Band bottom of a centred rectangular array of quantum dots with plane group c2mm

A particle in the infinite continuum has H = −∇²/(4π²) + V. The cell is spanned by perpendicular vectors of lengths 1 and 1.5, with the extra translation (1/2, 1/2). With centres in fractional coordinates, V = −10 in discs of radius 0.19 centred at (0, 0.3) and (0, 0.7); and V = 0 elsewhere. Bound its least energy E₀.

Bounds are rounded outwards (lower ones down, upper ones up), and each term in a sum's upper bound is rounded up. Percentage widths come from the printed numbers.

The discs fill f = 4×π×0.19²/1.5 ≈ 0.30243 of the cell. So ⟨V⟩ ≈ −3.0243, its variance is σ² ≈ 21.097, and −10 ≤ E₀ ≤ −3.02. Wave vectors are listed in the reciprocal basis, so exp(2πi G·r) is periodic for integers G = (h, j) with h + j even, and |G|² = h² + (4/9)j². The ground state is periodic, and every wave but the constant has kinetic energy t = |G|² ≥ 13/9. Temple's bound fails, since 13/9 − 10 doesn't exceed ⟨V⟩. Capping all those t at 13/9 lowers H to 13/9 + V minus 13/9 times the projector on the constant. So E is a lower bound if 13/9 + V − E is positive, with harmonic mean at least 13/9. At E = −9.04 that mean is 1/(0.30243/(13/9 − 0.96) + 0.69757/(13/9 + 9.04)) ≈ 1.448.

The Fourier coefficients are V(G) = V f F S, where F = 2J₁(x)/x at x = 2π|G| × radius, and S is the mean of exp(−2πi G·r) over the centres. Let w sum |V(G)|² over a set of equivalent G, so that by Parseval the w total σ². Off the constant, H ≥ t − 10, so by the Schur complement any E below −77/9 with Σ w/(t − 10 − E) ≤ ⟨V⟩ − E is a lower bound. Try E = −10.01, with F and w calculated from unrounded values:

G | count | t | x | F | S | w | w/(t + 0.01) ≤
(1, 1) | 4 | 13/9 | 1.43 | 0.764 | −0.309 | 2.038 | 1.402
(0, 2) | 2 | 16/9 | 1.59 | 0.715 | −0.809 | 6.121 | 3.424
(2, 0) | 2 | 4 | 2.39 | 0.438 | 1 | 3.508 | 0.875
(1, 3) | 4 | 5 | 2.67 | 0.338 | 0.809 | 2.732 | 0.546
(2, 2) | 4 | 52/9 | 2.87 | 0.269 | −0.809 | 1.734 | 0.300
(0, 4) | 2 | 64/9 | 3.18 | 0.168 | 0.309 | 0.0495 | 0.007
(3, 1) | 4 | 85/9 | 3.67 | 0.036 | −0.309 | 0.00463 | 0.001
(2, 4) | 4 | 100/9 | 3.98 | −0.029 | 0.309 | 0.00298 | 0.001

The remaining 4.907, or 23% of σ², has t ≥ 109/9 and adds at most 0.405. The total, 6.961, is under ⟨V⟩ − E ≥ 6.985, so E₀ ≥ −10.01, which is worse than −9.04, and even than min V.

In real space, cut out a disc of radius 0.261 around each dot, with a free (Neumann) wall, which can only lower the energy. These don't overlap, and H ≥ 0 between them. At E = −7.71 the radial solution J₀(qr) has q ≈ 9.508, no node, and u′/u ≈ −16.45 at r = 0.19. The outer solution, with decay rate 17.45 and no slope at the wall, has the lower value −16.58 there. Joined, they make a positive u with Hu ≥ Eu, so E₀ ≥ −7.71, which is better than −9.04.

Now keep all waves below t = Λ, and write [g] for a function's matrix in them. Schur's bound subtracts ([V²] − [V]²)/(Λ − 10 − E) from [V]. Capping the kinetic energy at Λ replaces [V] by [1/(Λ + V − E)]⁻¹ − Λ + E, since a positive g is at least [1/g]⁻¹. Either way, E is a lower bound if t plus that matrix has no eigenvalue below E.

waves | Λ | Ritz (upper) | Schur | capped | width/(⟨V⟩ − E₀) | time
1 | 13/9 | −3.02 | −11.16 | −9.04 | 133% | 5 ms
7 | 4 | −6.23 | −10.49 | −8.14 | 42% | 6 ms
23 | 100/9 | −7.47 | −7.90 | −7.72 | 5.5% | 6 ms
69 | 277/9 | −7.542 | −7.616 | −7.601 | 1.3% | 13 ms
201 | 85 | −7.557 | −7.573 | −7.572 | 0.33% | 66 ms
597 | 256 | −7.5621 | −7.5647 | −7.5647 | 0.057% | 0.7 s

So −7.5647 ≤ E₀ ≤ −7.5621. From 69 waves on, the width falls about as Λ^−1.5. The Ritz state has kinetic energy 1.8, and 93% of its weight in the discs, which fill 30%.

Second-order perturbation theory has Σw/t ≈ 1.411 + 3.443 + 0.877 + 0.546 + 0.300 + 0.007 + 0.0005 + 0.0003, plus at most 0.406. Its energy, in [−10.02, −9.60], is provably too low.

At other strengths:

V scaled by | ⟨V⟩ | capped, one wave | E₀ from 201 waves
−1 | 3.02 | 0.39 | [0.747, 0.752]
0.25 | −0.76 | −1.70 | [−1.212, −1.210]
1 | −3.02 | −9.04 | [−7.572, −7.557]
4 | −12.10 | −39.01 | [−36.889, −36.824]